Weighted clusters for the spin-1/2 ring-exchange model on the kagome lattice with bonds across the hexagons, J = (1, 0.6), K = 1

Spins 1/2 sit on the infinite kagome lattice with bonds across the hexagons. Its 2D cell has three sites (A1 to A3), and A2(0,1) is A2 shifted by (0,1) cells. Each cell's nine bonds form two symmetry classes:
class 1, J₁ = 1: A1–A2, A1–A2(0,1), A1–A3, A1–A3(−1,1), A2–A3, A2–A3(−1,0) (making a connected net)
class 2, J₂ = 0.6: A1–A1(1,0), A2–A2(1,−1), A3–A3(0,1) (diameters of the hexagons, making chains)
H = Σ J Sᵢ·Sⱼ + K Σ R counts each bond once, with K = 1 and ħ = 1. Each cell has a term R on the rings A1–A1(1,0)–A2(1,0)–A2(0,1), A1–A1(1,0)–A3(0,1)–A3 and A2–A2(1,−1)–A3(0,−1)–A3. It is the cyclic permutation of the four spins plus its inverse. Bound the ground-state energy per site, e.

Bounds are rounded outwards (lower ones down, upper ones up). Unless stated otherwise, gaps and percentages come from the printed numbers.

Let c₁, c₂ be the means of ⟨S·S⟩ over each class and r that of ⟨R⟩ over the rings. Then e = 2c₁ + 0.6 c₂ + r. One bond has S·S = −3/4, 1/4 at total spin 0, 1, with levels −0.75, 0.25 in class 1; −0.45, 0.15 in class 2. R lies between −2 and 2. Term by term, e ≥ −2 × 0.75 − 0.45 − 2 = −3.9500.

Any state bounds e from above. These repeat a unit along the given cell vectors, perhaps with commuting or disjoint gates on top, so that interval arithmetic can evaluate them on the infinite lattice.
optimized unit | repeated by | e ≤
24 unentangled spins | (2,0) (2,−4) | −0.4445
one 15-site cluster | (2,−3) (1,1) | −0.9258
one 15-site and one 9-site cluster joined by six 4-site gates | (2,0) (2,−4) | −0.9740

For Anderson's cluster bound, spread one cell's total couplings, 6 for c₁, 1.8 for c₂ and 3 for r, over the matching terms in a cluster, to make an operator W. Averaged over its symmetry copies, ⟨W⟩ = 3e in the ground state, so e ≥ λ/3 for its lowest eigenvalue λ. The weights can be tuned, and other terms added with weights that cancel over equivalent places, since neither changes that average. These are six of 46 clusters tried with tuned weights, each the best trade-off of bound and simplicity in its size range, except IV, picked as a weaker contrast:
I, a class-2 bond with four of its ten neighbours: A1, A1(1,0), A2(0,1), A2(1,0), A3, A2
II, A1 with five of its six neighbours and two further sites: A1, A2, A3, A2(0,1), A3(−1,1), A1(−1,0), A2(−1,1), A3(−1,0)
III, A1 with its six neighbours and four further sites: A1, A1(1,0), A1(−1,0), A2, A3, A2(0,1), A3(−1,1), A2(1,0), A3(−1,0), A3(0,1), A2(−1,1)
IV, a square with eight of its twelve neighbours: A1, A3, A3(0,1), A1(1,0), A2(1,0), A2(0,1), A2, A2(1,1), A1(0,1), A3(1,0), A1(1,−1), A3(−1,1)
V, a class-1 triangle with ten of its twelve neighbours: A1, A2, A3, A2(1,0), A2(0,1), A1(1,−1), A3(−1,1), A1(0,−1), A3(−1,0), A2(1,−1), A2(−1,1), A1(−1,0), A3(0,−1)
VI, A1 with its six neighbours and eight further sites: A1, A1(1,0), A1(−1,0), A2, A3, A2(0,1), A3(−1,1), A2(1,0), A3(−1,0), A3(0,1), A2(−1,1), A2(−1,0), A3(1,0), A2(1,1), A3(−2,1)

The table has certified lower bounds on e, with the number of free weights in brackets. The gap is from a row's best bound to the best trial state's energy, relative to 1.2240, that state's depth below the infinite-temperature energy 0.25.
cluster | sites | bonds by class | equal weights | tuned weights | added pair terms | added four-site terms | gap | seconds
I | 6 | 6+2 | −2.5892 | −2.4348 (6) | −2.3905 (10) | −2.2369 (23) | 103% | 0.1
II | 8 | 10+3 | −2.3042 | −2.2166 (6) | −2.1867 (12) | −2.1252 (62) | 94% | 0.4
III | 11 | 14+6 | −2.0514 | −1.7303 (5) | −1.6755 (10) | −1.5135 (57) | 44% | 2
IV | 12 | 18+3 | −2.2153 | −2.1564 (1) | −2.1228 (2) | −2.1201 (5) | 94% | 0.8
V | 13 | 18+7 | −2.0359 | −1.7133 (14) | −1.6479 (35) | not run | 55% | 5
VI | 15 | 22+6 | −1.9427 | −1.7191 (7) | −1.6565 (18) | not run | 56% | 17
On III, tuned weights close 30% of the gap from −2.0514, added pair terms 5.1% and added four-site terms 15%. The 11 sites of III beat the 12 of IV by 0.6066.

Number the sites of V from 1 to 13. Each row's terms share its weight evenly.
for | terms | equal weight | mean in a ground state of that W | tuned weight
c₁ | 1–2, 2–3 | 2/3 | −0.114 | 2.13
c₁ | 1–3 | 1/3 | −0.011 | 0.48
c₁ | 1–5, 3–4 | 2/3 | −0.059 | 0.6
c₁ | 1–7, 3–6 | 2/3 | −0.216 | 0.72
c₁ | 2–8, 2–9 | 2/3 | −0.111 | 1.93
c₁ | 4–6, 5–7 | 2/3 | −0.041 | 0.48
c₁ | 6–10, 7–11 | 2/3 | −0.259 | −0.38
c₁ | 8–9 | 1/3 | −0.011 | 0.39
c₁ | 8–13, 9–12 | 2/3 | −0.237 | 0.21
c₁ | 10–13, 11–12 | 2/3 | −0.252 | −0.56
c₂ | 1–12, 3–13 | 18/35 | −0.172 | −0.37
c₂ | 2–10, 2–11 | 18/35 | −0.036 | 2.31
c₂ | 4–5 | 9/35 | −0.724 | 0.04
c₂ | 6–8, 7–9 | 18/35 | −0.182 | −0.18
r | 2–10–13–3, 12–1–2–11 | 1 | −1.450 | 1.59
r | 8–6–3–13, 12–1–7–9 | 1 | −1.944 | −0.14
r | 8–6–10–2, 11–2–9–7 | 1 | −1.460 | 1.55
Equal weights let c₁ be −0.259 on 6–10 but −0.011 on the equivalent 8–9. Tuning gives these two terms the weights −0.19 and 0.39, and both means become −0.135 in a mixture of the tuned W's lowest states. For total Sᶻ = 1/2, 3/2, 5/2, 7/2, 9/2, W's lowest levels are −5.1414, −5.0838, −4.8447, −4.5518, −4.0999, and no other sector goes below the least of them. With these rounded weights, interval Cholesky factorization proves W ≥ −5.1414, so e ≥ −1.7138. The table's −1.7133 comes from a separate certificate, with the weights tuned to seven decimals.

That optimum still tells apart operators that the lattice makes equivalent. Added terms equalize the sets (a), (b) and (c) in turn, each the best of up to four tried, using 16 of the 21 further free weights.
set | added terms | mean just before its turn | weight
(a) | S·S on 1–4, 3–5 | 0.030 | 0.433
(a) | S·S on 1–9, 3–8 | −0.163 | −0.131
(a) | S·S on 1–11, 3–10 | −0.096 | −0.779
(a) | S·S on 2–6, 2–7 | −0.004 | 1.154
(a) | S·S on 2–12, 2–13 | −0.014 | 1.277
(a) | S·S on 6–13, 7–12 | −0.159 | −0.729
(a) | S·S on 8–10, 9–11 | −0.108 | −1.225
(b) | S·S on 1–10, 3–11 | 0.006 | 0.1
(b) | S·S on 1–13, 3–12 | 0.025 | 0.289
(b) | S·S on 4–7, 5–6 | −0.041 | 0.009
(b) | S·S on 4–8, 5–9 | −0.083 | −0.332
(b) | S·S on 4–13, 5–12 | −0.038 | −0.125
(b) | S·S on 6–9, 7–8 | 0.012 | 0.055
(b) | S·S on 8–11, 9–10 | −0.002 | 0.004
(c) | S·S on 1–6, 3–7 | 0.067 | 0.123
(c) | S·S on 1–8, 3–9 | 0.048 | −0.275
(c) | S·S on 2–4, 2–5 | 0.089 | 0.418
(c) | S·S on 4–10, 5–11 | 0.013 | −0.172
(c) | S·S on 8–12, 9–13 | 0.055 | −0.094
The 17 earlier weights are now 2.794, 0.802, 0.742, 0.602, 2.124, 0.432, −1.18, 0.379, 0.214, −0.909, 0.088, 2.124, 0.058, −0.47, 1.388, 0.128, 1.484. With this rounding, W ≥ −4.9549, so e ≥ −1.6517, a gain of 0.0621. With unrounded weights, the three steps bring 76%, 17% and 7% of the gain. The table's −1.6479 comes from a separate certificate, with all 35 free weights tuned to seven decimals.

The best lower bound is the table's entry for III with added four-site terms, whose certificate isn't printed. So −1.5135 ≤ e ≤ −0.9740, which is 0.5295 to 1.0690 below the unentangled state's −0.4445. Diagonalizing 18 sites with periods (3,−3) (1,1) gives an uncertified −1.1914.
uncertified mean | optimum of cluster III | best trial state | difference × coefficient in e
c₁ | −0.1469 | −0.1155 | 0.0628
c₂ | −0.1464 | −0.1148 | 0.0190
r | −1.1318 | −0.6742 | 0.4576
The last column adds up to 0.5394, which differs from cluster III's gap of 0.5395 owing to rounding.

Retuning cluster V, without added terms, at other values of K gives these bounds, beside its uncertified means:
K | e ≥ | c₁ | c₂ | r
0.25 | −0.7501 | −0.19 | −0.20 | −0.99
0.5 | −1.0497 | −0.16 | −0.14 | −1.28
0.75 | −1.3775 | −0.15 | −0.15 | −1.33
1.25 | −2.0537 | −0.13 | −0.15 | −1.37
1.5 | −2.3974 | −0.12 | −0.15 | −1.38
2 | −3.0902 | −0.11 | −0.15 | −1.39
Used as a trial state at another K, the original ground state has energy e + (r)(K − 1), which can't be below that row's bound. Since e ≤ −0.9740, K = 0.25 gives r ≤ (−0.7501 + 0.9740)/(−0.75) ≤ −0.298.